Stability against breakup of charges (+3, +2, −1, −2, −2) of masses (1, 1, 1, 1, 1) in a plane

Five point charges move in a continuous plane, with H = Σ pᵢ²/2mᵢ + Σᵢ<ⱼ qᵢqⱼ/rᵢⱼ and ħ = 1. Particles 1 to 5 have charges +3, +2, −1, −2, −2 and masses 1, 1, 1, 1, 1. E is the bottom of the spectrum, at zero total momentum, with identical particles symmetric in space. Labels such as 13 name groups of particles. Is there a bound state, and by how much?

All bounds are rounded outwards (lower ones down, upper ones up), with T rounded up. Percentages come from the printed numbers and, except the first trial function's, are rounded down.

By the HVZ theorem the continuum starts at the lowest breakup into two fragments. A trial energy proves binding only against lower bounds on those. A fragment with no attraction counts as 0, and a pair with attraction −g/r and ν = 1/mᵢ + 1/mⱼ has −2g²/ν. Triples are bounded below by a verified local energy (Barta) or by their pairs, and quadruples by a splitting into triples. Upper bounds come from Gaussians or from their own breakups. Rounded outwards:
13: g = 3, ν = 2, energy −9
14, 15: g = 6, ν = 2, energy −36
23: g = 2, ν = 2, energy −4
24, 25: g = 4, ν = 2, energy −16
123: [−9.018, −9.000], not shown to be below its pair 13
124, 125: [−36.054, −36.000], not shown to be below its pair 14
134, 135: [−38.027, −37.851], at least 5.1% below its pair 14
145: [−49.163, −48.904], at least 35% below its pair 14
234, 235: [−16.062, −16.000], not shown to be below its pair 24
245: [−18.075, −17.945], at least 12% below its pair 24
1234, 1235: [−41.770, −40.000]
1245: [−67.233, −58.442]
1345: [−49.753, −48.904]
2345: [−18.800, −17.945]

The breakups, up to symmetry, are:
fragments | their charges | energy
1245 + 3 | +1, −1 | [−67.233, −58.442]
134 + 25 | 0, 0 | [−54.027, −53.851]
145 + 23 | −1, +1 | [−53.163, −52.904]
234 + 15 | −1, +1 | [−52.062, −52.000]
1345 + 2 | −2, +2 | [−49.753, −48.904]
1234 + 5 | +2, −2 | [−41.770, −40.000]
124 + 35 | +3, −3 | [−36.054, −36.000]
245 + 13 | −2, +2 | [−27.075, −26.945]
2345 + 1 | −3, +3 | [−18.800, −17.945]
123 + 45 | +4, −4 | [−9.018, −9.000]
345 + 12 | −5, +5 | 0
The lowest is 1245 + 3. If the lowest breakup has oppositely charged fragments, their 1/r tail binds them. So it's enough to get below the breakups whose fragments aren't oppositely charged, which lie at or above −54.027 (134 + 25). The fragments 1245 + 3 already do, so the system is bound whatever a trial function gives.

A first trial function is exp(−Σ aᵢⱼrᵢⱼ²), with a₁₃ = 0.22, a₁₄ = a₁₅ = 8.0, a₂₃ = 0.63, a₂₄ = a₂₅ = 1.1 and the rest zero. Its kinetic energy is Σaν ≈ (0.22 × 2 + 2 × 8.0 × 2 + 0.63 × 2 + 2 × 1.1 × 2) ≈ 38.1. Each ⟨1/r⟩ is √(2π/Ω), where Ω is the pair's resistance in a network of conductances aᵢⱼ: Ω₁₂ = 0.4768, Ω₁₃ = 1.438, Ω₁₄ = Ω₁₅ = 0.1169, Ω₂₃ = 1.208, Ω₂₄ = Ω₂₅ = 0.4784, Ω₃₄ = Ω₃₅ = 1.470, Ω₄₅ = 0.2198. The potential energy is 6 × 3.630 − 3 × 2.090 − 12 × 7.331 − 2 × 2.281 − 8 × 3.624 + 4 × 2.067 + 4 × 5.347 ≈ −76.4. The total, about −38.3, is 43% short of −67.233.

Sums of such Gaussians, symmetrized and with every aᵢⱼ locally optimized as a random search adds terms, under a growing cap on their widths, give in ball arithmetic the upper bounds U. Margins are relative, and rounded down.
Gaussians | U | margin below −67.233 | below −58.442 (no proof) | seconds
1 | −44.9 | −33.3% | −23.2% | 0.02
4 | −55.4 | −17.6% | −5.21% | 0.1
12 | −59.0 | −12.3% | 0.954% | 0.5
35 | −60.337 | −10.3% | 3.24% | 1.5
100 | −60.650 | −9.80% | 3.77% | 4.5
300 | −60.712 | −9.70% | 3.88% | 30

The system is bound, as argued above. But U doesn't get below −67.233, so no least binding energy is proved. A separate splitting of H into triples gives E ≥ −75.40, so the binding energy is at most 17.0.

In the last trial state (⟨1/r⟩ is rounded so as to raise the energy, and ⟨r⟩ is uncertified):
pairs | qᵢqⱼ | ⟨1/r⟩ | ⟨r⟩ | ⟨r⟩ of the pair alone
12 | +6 | 3.9273 | 0.381 | –
13 | −3 | 3.4730 | 0.561 | 0.333
14, 15 | −6 | 9.3270 | 0.233 | 0.167
23 | −2 | 3.3758 | 0.565 | 0.500
24, 25 | −4 | 5.8889 | 0.332 | 0.250
34, 35 | +2 | 2.8779 | 0.584 | –
45 | +4 | 4.9272 | 0.324 | –
Its potential energy is thus V ≤ −121.42, and its kinetic energy is found to be T ≤ 21.842/m₁ + 7.8023/m₂ + 2.0329/m₃ + 14.518/m₄ + 14.518/m₅. For other masses the same state, best dilated, gives E ≤ −V²/(4T). That proves binding if it's below each breakup whose fragments don't have opposite charges, since a 1/r tail binds any that do. For a fragment of three or more, lighter particles keep the lower bound, and ones f times as heavy at worst multiply it by f. For example:
change | T | E ≤ | those breakups ≥ | verdict
m₁ × 0.8 | 66.174 | −55.69 | −54.03 (134 + 25) | bound
m₁ × 1.25 | 56.345 | −65.41 | −63.54 (134 + 25) | bound
m₂ × 0.8 | 62.664 | −58.81 | −52.25 (134 + 25) | bound
m₂ × 1.25 | 59.153 | −62.30 | −55.81 (134 + 25) | bound
m₃ × 0.8 | 61.222 | −60.20 | −54.03 (134 + 25) | bound
m₃ × 1.25 | 60.307 | −61.11 | −63.54 (134 + 25) | undecided
m₄ × 0.8 | 64.343 | −57.28 | −54.03 (134 + 25) | bound
m₄ × 1.25 | 57.810 | −63.75 | −63.54 (134 + 25) | bound
m₄ and m₅ × 0.8 | 67.973 | −54.22 | −52.25 (134 + 25) | bound
m₄ and m₅ × 1.25 | 54.906 | −67.12 | −65.32 (134 + 25) | bound